Sums of squares for the J₁–J₂ Heisenberg chain

Each site n ∈ ℤ has a spin ½, with Pauli matrices Xₙ, Yₙ, Zₙ, and

H = Σₙ [XₙXₙ₊₁ + YₙYₙ₊₁ + ZₙZₙ₊₁ + 0.25 (XₙXₙ₊₂ + YₙYₙ₊₂ + ZₙZₙ₊₂)].

Bound the ground-state energy per site, e, by writing H as a constant plus squares.

Bounds are rounded outwards (lower ones down, upper ones up). Gaps come from the printed numbers.

Term by term, e ≥ −3.75. Anticommuting terms do better: (X₁X₂ + 0.25Y₁Y₃ + Z₂Z₃)² = 2.0625 and (0.25X₁X₃ + Y₂Y₃ + 0.25Z₃Z₅)² = 1.125, so e ≥ −√2.0625 − √1.125 ≥ −2.497.

A square A†A has a nonnegative mean, and a Pauli string's lies in [−1, 1]. Write ≃ for equality once summed over translates.
A = 3 + X₁X₂ + Y₁Y₂ + Z₁Z₂ + X₂X₃ + Y₂Y₃ + Z₂Z₃ has A†A = 15 + 4X₁X₂ + 4Y₁Y₂ + 4Z₁Z₂ + 4X₂X₃ + 4Y₂Y₃ + 4Z₂Z₃ + 2X₁X₃ + 2Y₁Y₃ + 2Z₁Z₃ ≃ 15 + 8X₁X₂ + 8Y₁Y₂ + 8Z₁Z₂ + 2X₁X₃ + 2Y₁Y₃ + 2Z₁Z₃.
The summand of H is then ≃ 0.125 A†A − 1.875, so e ≥ −1.875.

A better choice:
B = 10 + 4Y₁Y₂ + 4Z₁Z₂ + 10X₂X₃ − Z₂Z₃ + 5X₁X₃ has B†B = 258 + 68X₁X₂ + 80Y₁Y₂ + 80Z₁Z₂ + 200X₂X₃ + 20Y₂Y₃ − 20Z₂Z₃ + 100X₁X₃ − 8Z₁Z₃ ≃ 258 + 268X₁X₂ + 100Y₁Y₂ + 60Z₁Z₂ + 100X₁X₃ − 8Z₁Z₃.
C = 2Y₁Y₂ − 4Z₁Z₂ + 11X₂X₃ − 12Z₂Z₃ + 5X₁X₃ − 9Z₁Z₃ has C†C = 391 + 126X₁X₂ + 216Z₁Z₂ + 264Y₂Y₃ + 72Z₂Z₃ + 90Y₁Y₃ + 96Z₁Z₃ ≃ 391 + 126X₁X₂ + 264Y₁Y₂ + 288Z₁Z₂ + 90Y₁Y₃ + 96Z₁Z₃.
The summand of H is then ≃ 0.00241 B†B + 0.00281 C†C − 1.72049 + 0.00006 X₁X₂ + 0.01716 Y₁Y₂ + 0.04612 Z₁Z₂ + 0.009 X₁X₃ − 0.0029 Y₁Y₃ − 0.00048 Z₁Z₃, so e ≥ −1.79621, after subtracting the sizes of the leftover strings.

A better choice:
D = 1 − 4X₂X₃ − 4Y₂Y₃ + 10Z₂Z₃ + 6Z₁Z₃ − 2X₃X₅ − 2Y₃Y₅ has D†D = 177 + 120Z₁Z₂ + 72X₂X₃ + 72Y₂Y₃ − 12Z₂Z₃ + 12Z₁Z₃ − 4X₃X₅ − 4Y₃Y₅ − 8Z₃Z₅ + 16X₂X₅ + 16Y₂Y₅ ≃ 177 + 72X₁X₂ + 72Y₁Y₂ + 108Z₁Z₂ − 4X₁X₃ − 4Y₁Y₃ + 4Z₁Z₃ + 16X₁X₄ + 16Y₁Y₄.
E = 5 + 3X₁X₂ + 2Y₁Y₂ + 2X₂X₃ + 3Y₂Y₃ + 3X₁X₃ + 3Y₁Y₃ has E†E = 69 + 42X₁X₂ + 38Y₁Y₂ − 12Z₁Z₂ + 38X₂X₃ + 42Y₂Y₃ − 12Z₂Z₃ + 42X₁X₃ + 42Y₁Y₃ − 18Z₁Z₃ ≃ 69 + 80X₁X₂ + 80Y₁Y₂ − 24Z₁Z₂ + 42X₁X₃ + 42Y₁Y₃ − 18Z₁Z₃.
F = 2X₁X₂ − 2Y₁Y₂ + 5X₂X₃ − 5Y₂Y₃ + 3X₁X₃ − 3Y₁Y₃ + X₂X₄ − Y₂Y₄ has F†F = 78 + 30X₁X₂ + 30Y₁Y₂ + 8Z₁Z₂ + 12X₂X₃ + 12Y₂Y₃ + 50Z₂Z₃ + 10X₃X₄ + 10Y₃Y₄ + 20X₁X₃ + 20Y₁Y₃ + 18Z₁Z₃ + 2Z₂Z₄ + 4X₁X₄ + 4Y₁Y₄ + 6X₁X₂X₃X₄ − 6X₁Y₂X₃Y₄ − 6Y₁X₂Y₃X₄ + 6Y₁Y₂Y₃Y₄ ≃ 78 + 52X₁X₂ + 52Y₁Y₂ + 58Z₁Z₂ + 20X₁X₃ + 20Y₁Y₃ + 20Z₁Z₃ + 4X₁X₄ + 4Y₁Y₄ + 6X₁X₂X₃X₄ − 6X₁Y₂X₃Y₄ − 6Y₁X₂Y₃X₄ + 6Y₁Y₂Y₃Y₄.
G = 5X₁X₂ − 5Y₁Y₂ + 3X₁X₃ − 3Y₁Y₃ − X₂X₄ + Y₂Y₄ has G†G = 70 + 50Z₁Z₂ + 30X₂X₃ + 30Y₂Y₃ + 18Z₁Z₃ + 2Z₂Z₄ − 10X₁X₄ − 10Y₁Y₄ − 6X₁X₂X₃X₄ + 6X₁Y₂X₃Y₄ + 6Y₁X₂Y₃X₄ − 6Y₁Y₂Y₃Y₄ ≃ 70 + 30X₁X₂ + 30Y₁Y₂ + 50Z₁Z₂ + 20Z₁Z₃ − 10X₁X₄ − 10Y₁Y₄ − 6X₁X₂X₃X₄ + 6X₁Y₂X₃Y₄ + 6Y₁X₂Y₃X₄ − 6Y₁Y₂Y₃Y₄.
The summand of H is then ≃ 0.00262 D†D + 0.0027 E†E + 0.0073 F†F + 0.0071 G†G − 1.71644 + 0.00276 X₁X₂ + 0.00276 Y₁Y₂ + 0.00344 Z₁Z₂ + 0.00108 X₁X₃ + 0.00108 Y₁Y₃ + 0.00012 Z₁Z₃ − 0.00012 X₁X₄ − 0.00012 Y₁Y₄ − 0.0012 X₁X₂X₃X₄ + 0.0012 X₁Y₂X₃Y₄ + 0.0012 Y₁X₂Y₃X₄ − 0.0012 Y₁Y₂Y₃Y₄, so e ≥ −1.73272, after subtracting the sizes of the leftover strings.

Matrix-product states of bond dimension χ give e ≤ −1.547 (χ = 2), −1.598 (χ = 4), −1.601 (χ = 8) and −1.602 (χ = 16 to 32). From its unrounded means, the best has ⟨D†D⟩ = 23.7, ⟨E†E⟩ = 3.0, ⟨F†F⟩ = 1.6 and ⟨G†G⟩ = 5.4. With their weights these contribute 0.062 + 0.008 + 0.012 + 0.038 = 0.120 to its excess of about 0.131 over −1.73272, and the leftover strings the rest. The best product state found has −0.750, which puts the correlation energy at about 0.852. Gaps to −1.602 below are fractions of that.

A semidefinite program finds the best squares built from all strings, of limited length, in a window of sites, with leftover terms of H bounded by their size:

most factors | most sites spanned | window | strings | e ≥ | gap | time
1 | 1 | 4 | 13 | −2.25001 | 76% | 0.02 s
1 | 1 | 12 | 37 | −2.25001 | 76% | 0.01 s
2 | 2 | 4 | 40 | −1.792 | 22% | 0.01 s
2 | 2 | 10 | 112 | −1.724 | 14% | 0.04 s
2 | 3 | 6 | 100 | −1.672 | 8.2% | 0.04 s
3 | 3 | 4 | 112 | −1.75001 | 17% | 0.03 s
3 | 3 | 6 | 208 | −1.671 | 8.1% | 0.1 s
2 | 3 | 10 | 184 | −1.632 | 3.5% | 0.1 s
3 | 3 | 8 | 304 | −1.641 | 4.6% | 0.6 s
3 | 3 | 12 | 496 | −1.620 | 2.1% | 4 s
3 | 4 | 6 | 397 | −1.671 | 8.1% | 0.4 s
4 | 4 | 6 | 640 | −1.671 | 8.1% | 2 s

So −1.620 ≤ e ≤ −1.602. The lower bound comes from the row (3, 3, 12), by a separate certificate that is not printed.

uncertified mean | best row's optimum | trial state
XₙXₙ₊₁ | −0.594 | −0.586
YₙYₙ₊₁ | −0.594 | −0.586
ZₙZₙ₊₁ | −0.594 | −0.586
XₙXₙ₊₂ | 0.215 | 0.206
YₙYₙ₊₂ | 0.215 | 0.206
ZₙZₙ₊₂ | 0.215 | 0.206
XₙXₙ₊₃ | −0.171 | −0.153
YₙYₙ₊₃ | −0.171 | −0.153
XₙXₙ₊₁Xₙ₊₂Xₙ₊₃ | 0.522 | 0.497